Proving Temple's hypothesis for ¹A₁, ³A₁ and ³B₂ in He₃⁴⁺ (isosceles triangle with apex angle 30°, R = 1.25 bohr)

Two electrons move in the continuum around fixed nuclei: He(1) and He(3) are each a distance R from He(2), at an angle of 30°, where R = 1.25. In atomic units Ĥ = h₁ + h₂ + 1/r₁₂, with h = −∇²/2 − 2/r_He(1) − 2/r_He(2) − 2/r_He(3). Energies omit the nuclear repulsion, 4/0.647 + 2·4/1.25 ≈ 12.582. The point group is C2v, with He(1) at (0, 0.32, −0.40), He(2) at (0, 0, 0.80) and He(3) at (0, −0.32, −0.40). In each of the sectors ¹A₁ (totally symmetric), ³A₁ and ³B₂ (transforming like y), the levels are E₀ ≤ E₁ ≤ …, with each multiplet counted once. How much repulsion must a bound on E₁ keep for Temple's inequality to bound E₀?

Bounds are rounded outwards (lower ones and ρ down, upper ones up). Gaps and widths come from the printed numbers, and the gaps are rounded up.

For a normalized ψ of K symmetrized correlated Gaussians, λ = ⟨Ĥ⟩ is an upper bound and r = (Ĥ − λ)ψ is the residual. If λ < ρ ≤ E₁, then (Ĥ − E₀)(Ĥ − ρ) ≥ 0, which gives Temple's E₀ ≥ λ − ‖r‖²/(ρ − λ). Even with half its kinetic energy, h is certified to stay above −9.7. So with T the electrons' kinetic energy and any s > 0, Ĥ + c ≥ (T + s)/2 for c = 19.4 + s/2. Dividing the product by Ĥ + c discounts the residual's short wavelengths, and gives the weighted bound E₀ ≥ λ − μ(ρ + c)/(ρ − λ) for a certified μ ≥ 2⟨r|(T + s)⁻¹|r⟩. Both norms are rounded up far enough to cover the rounding of λ.

The states of h below −0.92 are counted by the eigenvalues above 1 of its Birman–Schwinger kernel. Expanding that in 1950 Sturmians, with a bound on the rest, shows that eigenvalue number 30 is at most 0.96, so there are only 29: 12×a₁ + 7×b₂ + 7×b₁ + 3×a₂. Gaussian orbitals |i⟩ approximate those, and 4×a₁ + 2×b₂ + 2×b₁ + a₂ more, marked °, allow for correlation. Bounds on their residuals prove h ≥ Σ eᵢ|i⟩⟨i| − 0.92(1 − P), where P projects on all 38. These are the main ones used below, with their radius about the centre of charge, their mean inverse distance from each kind of centre (which shows where they sit) and their e:

orbital | √⟨r²⟩ | ⟨1/r_He(1)⟩ | ⟨1/r_He(2)⟩ | e
1a₁ | 0.715 | 2.06 | 0.97 | −7.033
2a₁ | 1.03 | 1.00 | 2.08 | −4.752
1b₂ | 1.08 | 1.43 | 0.77 | −3.859
3a₁ | 1.8 | 0.83 | 0.58 | −2.672
4a₁ | 1.7 | 0.76 | 0.86 | −2.259
2b₂ | 1.8 | 0.71 | 0.75 | −2.145
5a₁ | 2.4 | 0.53 | 0.70 | −1.957
3b₂ | 2.5 | 0.59 | 0.44 | −1.755
7a₁ | 3.4 | 0.44 | 0.35 | −1.393
4b₂ | 3.6 | 0.40 | 0.41 | −1.183
11a₁ | 4.2 | 0.32 | 0.38 | −1.094
13a₁° | 2.1 | 1.17 | 0.72 | −0.660
8b₂° | 2.1 | 1.05 | 1.01 | −0.341
16a₁° | 2.0 | 1.34 | 0.93 | −0.145
9b₂° | 2.1 | 1.84 | 0.66 | −0.057

Without repulsion a configuration has its bare energy, the sum of its e. A state with an electron outside P is only known to lie above −7.033 − 0.92 = −7.953, a ceiling on every bound from these orbitals. Bazley's projection restores part of the repulsion: by Cauchy–Schwarz, 1/r₁₂ is at least the operator that is (Q r₁₂ Q)⁻¹ on a set Q of configurations and 0 elsewhere, so that replacement lowers every level. A bound is set either by an eigenvalue of the matrix inside Q or by something left outside. Q starts from the lowest two configurations. Each later step adds the lowest one outside if that holds the bound down, and otherwise the one that gains most at that step. The first few give a certificate: with their bare energies D on a diagonal and a rounded matrix M ≥ Q r₁₂ Q, completing squares in D + M⁻¹ − x leaves as many negative ones as there are eigenvalues below x. That is done with the exact M⁻¹ and shown rounded, without terms under 0.0005, and rounding M and x can leave it a little below the table's row for the same configurations. The conclusions use each table's last row, and not these short certificates. Each table also shows how far below λ the two bounds on E₀ fall with that ρ, rounded up.

¹A₁ has 16·17/2 (a₁⊗a₁) + 9·10/2 (b₂⊗b₂) + 9·10/2 (b₁⊗b₁) + 4·5/2 (a₂⊗a₂) = 236 configurations. With K = 256 (52 s), λ = −12.6160497, ‖r‖² = 0.129, s = 5, c = 21.9 and μ = 2.69×10⁻⁶.

added to Q | its bare energy | ρ set by | ρ | ρ − λ | Temple gap | weighted gap
nothing |  | 1a₁ 2a₁ | −11.785 | 0.8310497 | 0.156 | 0.0000328
(1a₁)² | −7.033 − 7.033 = −14.066 | 1a₁ 2a₁ | −11.785 | 0.8310497 | 0.156 | 0.0000328
1a₁ 2a₁ | −7.033 − 4.752 = −11.785 | Q's matrix | −10.879 | 1.7370497 | 0.0743 | 0.0000171
1a₁ 5a₁ | −7.033 − 1.957 = −8.990 | Q's matrix | −10.858 | 1.7580497 | 0.0734 | 0.0000169
(2a₁)² | −4.752 − 4.752 = −9.504 | Q's matrix | −10.846 | 1.7700497 | 0.0729 | 0.0000168
1a₁ 16a₁° | −7.033 − 0.145 = −7.178 | Q's matrix | −10.835 | 1.7810497 | 0.0725 | 0.0000168
1a₁ 11a₁ | −7.033 − 1.094 = −8.127 | Q's matrix | −10.825 | 1.7910497 | 0.0721 | 0.0000167
all 236 |  | Q's matrix | −10.743 | 1.8730497 | 0.0689 | 0.0000161

Dropping the repulsion already gives ρ > λ. For the first three, with x = −10.86:

rows of M | rows of M⁻¹, to four decimals | diagonal of D + M⁻¹ − x
0.851  −0.151  −0.033 | 1.2060  0.1667  0.0347 | −2.0000
−0.151  1.147  −0.262 | 0.1667  0.9172  0.1023 | −0.0078
−0.033  −0.262  2.403 | 0.0347  0.1023  0.4278 | 2.2978

The quadratic form is about 2.298(v₃ + 0.015v₁ + 0.045v₂)² − 2.001(v₁ − 0.083v₂)² + 0.0012v₂². Outside Q nothing is below 1a₁ 3a₁ at −9.705, so E₁ ≥ −10.86, against the table's −10.858.

³A₁ has 16·15/2 (a₁⊗a₁) + 9·8/2 (b₂⊗b₂) + 9·8/2 (b₁⊗b₁) + 4·3/2 (a₂⊗a₂) = 198 configurations. With K = 256 (73 s), λ = −10.9816554, ‖r‖² = 0.122, s = 5, c = 21.9 and μ = 3.15×10⁻⁶.

added to Q | its bare energy | ρ set by | ρ | ρ − λ | Temple gap | weighted gap
nothing |  | 1a₁ 3a₁ | −9.705 | 1.2766554 | 0.0956 | 0.0000301
1a₁ 2a₁ | −7.033 − 4.752 = −11.785 | 1a₁ 3a₁ | −9.705 | 1.2766554 | 0.0956 | 0.0000301
1a₁ 3a₁ | −7.033 − 2.672 = −9.705 | 1a₁ 4a₁ | −9.292 | 1.6896554 | 0.0723 | 0.0000236
1a₁ 4a₁ | −7.033 − 2.259 = −9.292 | Q's matrix | −9.122 | 1.8596554 | 0.0657 | 0.0000217
1a₁ 7a₁ | −7.033 − 1.393 = −8.426 | Q's matrix | −9.107 | 1.8746554 | 0.0651 | 0.0000215
1a₁ 13a₁° | −7.033 − 0.660 = −7.693 | Q's matrix | −9.091 | 1.8906554 | 0.0646 | 0.0000214
2a₁ 5a₁ | −4.752 − 1.957 = −6.709 | Q's matrix | −9.088 | 1.8936554 | 0.0645 | 0.0000214
all 198 |  | Q's matrix | −9.067 | 1.9146554 | 0.0638 | 0.0000212

Dropping the repulsion already gives ρ > λ. For the first three, with x = −9.122:

rows of M | rows of M⁻¹, to four decimals | diagonal of D + M⁻¹ − x
1.388  −0.068  −0.049 | 0.7227  0.0302  0.0229 | −1.9403
−0.068  1.715  −0.114 | 0.0302  0.5870  0.0403 | 0.0040
−0.049  −0.114  1.699 | 0.0229  0.0403  0.5919 | 0.4219

The quadratic form is about −1.940(v₁ − 0.016v₂ − 0.012v₃)² + 0.422(v₃ + 0.096v₂)² + 0.0005v₂². Outside Q nothing is below 1a₁ 5a₁ at −8.990, so E₁ ≥ −9.122.

³B₂ has 16·9 (a₁⊗b₂) + 9·4 (b₁⊗a₂) = 180 configurations. With K = 256 (73 s), λ = −9.9982822, ‖r‖² = 0.136, s = 5, c = 21.9 and μ = 1.02×10⁻⁵.

added to Q | its bare energy | ρ set by | ρ | ρ − λ | Temple gap | weighted gap
nothing |  | 1a₁ 2b₂ | −9.178 | 0.8202822 | 0.166 | 0.0001582
1a₁ 1b₂ | −7.033 − 3.859 = −10.892 | 1a₁ 2b₂ | −9.178 | 0.8202822 | 0.166 | 0.0001582
1a₁ 2b₂ | −7.033 − 2.145 = −9.178 | 1a₁ 3b₂ | −8.788 | 1.2102822 | 0.113 | 0.0001106
1a₁ 3b₂ | −7.033 − 1.755 = −8.788 | Q's matrix | −8.640 | 1.3582822 | 0.101 | 0.0000996
1a₁ 4b₂ | −7.033 − 1.183 = −8.216 | Q's matrix | −8.627 | 1.3712822 | 0.0992 | 0.0000988
1a₁ 8b₂° | −7.033 − 0.341 = −7.374 | Q's matrix | −8.614 | 1.3842822 | 0.0983 | 0.0000979
1a₁ 9b₂° | −7.033 − 0.057 = −7.090 | 2a₁ 1b₂ | −8.611 | 1.3872822 | 0.0981 | 0.0000978
all 180 |  | Q's matrix | −8.597 | 1.4012822 | 0.0971 | 0.0000969

Dropping the repulsion already gives ρ > λ. For the first three, with x = −8.641:

rows of M | rows of M⁻¹, to four decimals | diagonal of D + M⁻¹ − x
1.271  −0.155  −0.221 | 0.8067  0.0611  0.0715 | −1.4443
−0.155  1.887  0.136 | 0.0611  0.5368  −0.0250 | −0.0002
−0.221  0.136  2.376 | 0.0715  −0.0250  0.4290 | 0.2820

The quadratic form is about −1.444(v₁ − 0.042v₂ − 0.050v₃)² + 0.286(v₃ − 0.077v₂)² + 0.0007v₂². Outside Q nothing is below 2a₁ 1b₂ at −8.611, so E₁ ≥ −8.641, against the table's −8.640.

Below, E₀ is enclosed by λ and the smallest gap. Separate Ritz calculations bound E₁ from above. The width of E₀'s enclosure is given relative to the ionization energy (the ion's ground energy, from a separate trial function, less this level's upper bound: −7.028 + 12.616 = 5.588 for ¹A₁, −7.028 + 10.981 = 3.953 for ³A₁, −7.028 + 9.998 = 2.970 for ³B₂).

sector | leading configurations of E₀ → E₁ (uncertified) | E₀ | width | E₁ | E₁ − E₀
¹A₁ | (1a₁)² (97%) → 1a₁ 2a₁ (96%) | [−12.6160658, −12.6160497] | 0.00029% | [−10.743, −10.672] | [1.873, 1.945]
³A₁ | 1a₁ 2a₁ (over 99%) → 1a₁ 3a₁ (96%) | [−10.9816766, −10.9816554] | 0.00054% | [−9.067, −9.049] | [1.914, 1.933]
³B₂ | 1a₁ 1b₂ (98%) → 1a₁ 2b₂ (95%) | [−9.9983791, −9.9982822] | 0.0033% | [−8.597, −8.569] | [1.401, 1.430]

The second Ritz value of ψ's Gaussians, −9.041 in ³A₁ and −8.550 in ³B₂, is above E₁ and would be a false ρ. The lowest triplet is ³A₁, as the same methods give ³B₂ ≥ −9.9983791, ³B₁ ≥ −9.489 and ³A₂ ≥ −8.336.